A lower bound from overlapping impurity models for an acyclic C₁₄H₁₆ non-Kekulé diradical in the Hubbard model

The molecule is C₁₄H₁₆, with the SMILES [CH2]C(=C)C([CH2])=C(C(=C)C=C)C(=C)C=C. Its 14 carbons, numbered in that order, have one π orbital each, and the 13 bonds are 1–2–3, 4–5, 6–7–8, 9–10, 11–12, 13–14, 2–4, 4–6, 6–11, 7–9 and 11–13. The Hamiltonian is H = −t Σ hᵢⱼ + U Σ nᵢ↑nᵢ↓, where hᵢⱼ = Σσ (c†ᵢσ cⱼσ + h.c.) hops along a bond. Here t = 1 and U = 1, so energies are in units of t.

We bound E₀, the lowest energy of this finite lattice model with 14 π electrons, by writing H as small impurity models plus free electrons.

Bounds are rounded outwards (lower ones down, upper ones up, after a tiny safety margin that can shift even round values). Gaps and their percentages come from the printed numbers.

The Hückel levels are ±2.315, ±1.780, ±1.618, ±1, ±0.686, ±0.618 and 0 (twice), so 14 free electrons leave an open shell, with two in the two orbitals at 0. The best determinant found, which breaks spin symmetry with |n↑ − n↓| up to 0.58, gives −12.764 and a matrix-product state of bond dimension 320 gives E₀ ≤ −13.038. The difference, 0.274, serves as the correlation energy.

Let P be the spin-summed density matrix of free electrons at a temperature τ. For τ = 0.2, the best of seven tried for single atoms, the chemical potential is 0.00 and the occupations, each rounded from its full value, are over 1.99 (×3), 1.99, 1.94, 1.91, 1.00 (×2), 0.09, 0.06, 0.01 and under 0.01 (×3). In P, atom i is tied to just one other orbital, its bath fᵢ ∝ Σ Pᵢⱼcⱼ over j ≠ i. Since n↑n↓ = 0.5(n − 1)² + 0.5(n − 1), we take from H, for each atom, the two-orbital piece 0.5(nᵢ − 1)² − vΣσ(c†ᵢσfᵢσ + h.c.), with fᵢ normalized. What remains has no interaction, and the lowest energies of all the parts add up to a lower bound, although the fᵢ overlap. A piece's lowest energy is 0.25 − √(0.0625 + 4v²). Below, fᵢ is row i of 100P, rounded and without its smallest entries, for the first of the equivalent atoms; v is tuned; and the slack is the piece's mean in the symmetry-averaged trial state less its bound.

atoms | fᵢ ∝ | v | energy ≥ | slack
1, 3 | 66c₂ − 20c₅ − 10c₆ + 5c₈ + 5c₁₂ | 0.12 | −0.0966 | 0.073
2 | 66c₁ + 66c₃ + 36c₄ − 4c₇ − 4c₁₁ | 1.06 | −1.8847 | 0.026
4 | 75c₅ + 49c₆ + 36c₂ − 13c₈ − 13c₁₂ − 5c₉ − 5c₁₃ | 0.77 | −1.3102 | 0.020
5 | 75c₄ − 20c₁ − 20c₃ − 13c₇ − 13c₁₁ + 8c₁₀ + 8c₁₄ | 0.17 | −0.1721 | 0.064
6 | 49c₄ + 47c₇ + 47c₁₁ − 15c₁₀ − 15c₁₄ − 10c₁ − 10c₃ | 0.21 | −0.2388 | 0.086
7, 11 | 73c₈ + 47c₆ + 42c₉ − 13c₅ − 13c₁₂ − 5c₁₃ − 4c₂ | 0.54 | −0.8586 | 0.018
8, 12 | 73c₇ − 31c₁₀ − 13c₄ − 13c₁₁ + 8c₁₄ + 5c₁ + 5c₃ | 0.17 | −0.1721 | 0.064
9, 13 | 88c₁₀ + 42c₇ − 5c₄ − 5c₁₁ | 0.47 | −0.7227 | 0.010
10, 14 | 88c₉ − 31c₈ − 15c₆ + 8c₅ + 8c₁₂ | 0.3 | −0.4001 | 0.012

The 14 pieces add up to at least −8.106. H's one-body matrix less theirs has eigenvalues e = ±1.379, ±0.721, ±0.491, ±0.186, ±0.002, ±0.0004 and 0 (twice), and the remainder is Σ e(n − 1) over those orbitals. With 14 electrons Σ e(n − 1) is at least −5.559, so E₀ ≥ −5.559 − 8.106 = −13.665. The 14 pieces' slacks add up to 0.550, which is 88% of the 0.627 between this and the upper bound.

With P unrounded, τ sets how far the baths reach. A piece can also be a bond with its baths (orthogonalized to it and each other), any one-body terms and tuned shares of U. Each bound is found and verified in about 0.4 s for atoms and 2.1 s for bonds, and gaps are shares of the correlation energy.

τ | neighbours' share of Σ Pᵢⱼ², i ≠ j | E₀ ≥ from 14 atoms | gap | E₀ ≥ from 13 bonds | gap
0.1 | 90% | −13.665 | 229% | −13.208 | 62%
0.2 | 91% | −13.656 | 226% | −13.210 | 63%
0.3 | 94% | −13.678 | 234% | −13.215 | 65%
0.5 | 97% | −13.810 | 282% | −13.246 | 76%
0.7 | 98% | −13.946 | 331% | −13.281 | 89%
1 | 99% | −14.069 | 376% | −13.315 | 101%
2 | 99.9% | −14.200 | 424% | −13.364 | 119%

At τ = 0.1, the 17 connected triples with their baths (up to six orbitals, 62 s) give E₀ ≥ −13.123, a gap of 31%. Without baths, the bounds and gaps are −16.036 (1094%) for atoms, −14.825 (652%) for bonds, −13.974 (342%) for triples and −13.432 (144%) for connected sets of four. At best, −13.123 ≤ E₀ ≤ −13.038. At other U, the best of those temperatures give:

U | best determinant | E₀ ≤ | τ | E₀ ≥ from atoms | gap | τ | E₀ ≥ from bonds | gap
0.5 | −14.387 | −14.457 | 0.1 | −14.774 | 453% | 0.1 | −14.538 | 116%
2 | −9.748 | −10.644 | 0.3 | −11.851 | 135% | 0.5 | −10.990 | 39%
4 | −5.988 | −7.348 | 1 | −9.184 | 135% | 1 | −7.825 | 35%
8 | −3.184 | −4.226 | 2 | −5.872 | 158% | 2 | −4.620 | 38%